Randomly cut springs in a harmonic square lattice: the zero-point energy

Atoms of mass 1 (A) and 2 (B) on an infinite square lattice with A and B atoms in a chessboard pattern move in two dimensions. A spring along the unit vector d costs ½K(d·(x_i − x_j))², with K = 3 to first neighbours (2 springs per atom) and K = 1 to second neighbours (2 springs per atom). Independently, with probability 1/4, each spring is removed.
Bound the quantum ground-state energy per atom, e, with ħ = 1.

Bounds and ranges, including those in percent, are rounded outwards (lower ends down, upper ends up). Gaps and other percentages come from the printed bounds.

Let ξ = 1 or 0 be the factor on a spring's stiffness, so that ξ_k = ⟨ξᵏ⟩ = 3/4 for every k ≥ 1. With D the force-constant matrix in mass-weighted coordinates, e = ½ tr √D per atom. This is 2.29310 to 2.29340 if every ξ = 1, and 0 if every ξ = 0. It is jointly concave in the ξ's and, as a trace norm, jointly convex in their square roots. By Jensen's inequality, the uniform crystal with ξ = 3/4 gives e ≤ 1.987, and that with ξ = 9/16 = ⟨√ξ⟩² gives e ≥ 1.719. The latter is also the energy of two pure domains, up to rounding.

At most μ₀ = 2 modes per atom can have ω > 0. The moments μ_k = tr Dᵏ per atom are sums over closed walks on the springs. Staying on one has the weight K(1/m_i + 1/m_j), and stepping to another at the same atom ±K/m times the cosine of their angle. Using one spring j times brings a factor ξ_j:
μ₁ = 12ξ₁ = 9
μ₂ = (91/2)ξ₂ + 55ξ₁² = 1041/16
μ₃ = (765/4)ξ₃ + (2403/4)ξ₁ξ₂ + 162ξ₁³ = 35181/64
μ₄ = (6697/8)ξ₄ + (6551/2)ξ₁ξ₃ + (6507/4)ξ₂² + (14435/4)ξ₁²ξ₂ + (873/4)ξ₁⁴ = 5096301/1024

Now 2e sums ω over the modes, and μ_k sums ω²ᵏ. By Hölder's inequality, e ≤ ½√(μ₀μ₁) ≤ 2.1214 and e ≥ ½√(μ₁³/μ₂) ≥ 1.6736. Polynomials that are nonnegative for ω ≥ 0 and have no odd power beyond ω, summed over the modes, do better:
(ω − 1.5)²(ω − 3)²(ω² + 9ω + 24.75) = ω⁶ − 27ω⁴ + 379.6875ω² − 820.125ω + 501.1875 ≥ 0, so 1640.25e ≤ 501.1875μ₀ + 379.6875μ₁ − 27μ₂ + μ₃, or e ≤ 1.9586.
ω(ω − 2)²(ω − 3)²(31ω³ + 310ω² + 1111ω + 1500) = 31ω⁸ − 842ω⁶ + 8623ω⁴ − 50004ω² + 54000ω ≥ 0, so 108000e ≥ 50004μ₁ − 8623μ₂ + 842μ₃ − 31μ₄, or e ≥ 1.8293.

Such polynomials with n double roots need the moments up to μ_2n, and the best roots are Gauss nodes. The moments are exact, from an expansion in the fluctuations of ξ with the listed number of terms.
n | μ_2n/μ_(2n−1) | terms | e ≥ | e ≤ | gap/upper bound | seconds from n − 1 to n
2 | 9.05 | 1512 | 1.835 | 1.955 | 6.1% | 0.007
3 | 9.67 | 20344 | 1.881 | 1.933 | 2.7% | 0.05
4 | 10.0 | 233380 | 1.8974 | 1.9249 | 1.4% | 0.9
5 | 10.2 | 2741916 | 1.9059 | 1.9217 | 0.82% | 14
In all, 1.9059 ≤ e ≤ 1.9217.

The random mixture lies 10.8% to 11.8% above two pure domains. At other probabilities, with n = 4:
probability | μ₁ | μ₂ | e ≥ | e ≤ | excess over domains
0.1 | 10.8 | 85.5 | 2.1377 | 2.1555 | 3.5% to 4.5%
0.5 | 6 | 36.5 | 1.411 | 1.472 | 23.0% to 28.4%
0.75 | 3 | 14.8125 | 0.7771 | 0.7875 | 35.5% to 37.4%
0.9 | 1.2 | 5.1 | 0.32484 | 0.32604 | 41.6% to 42.2%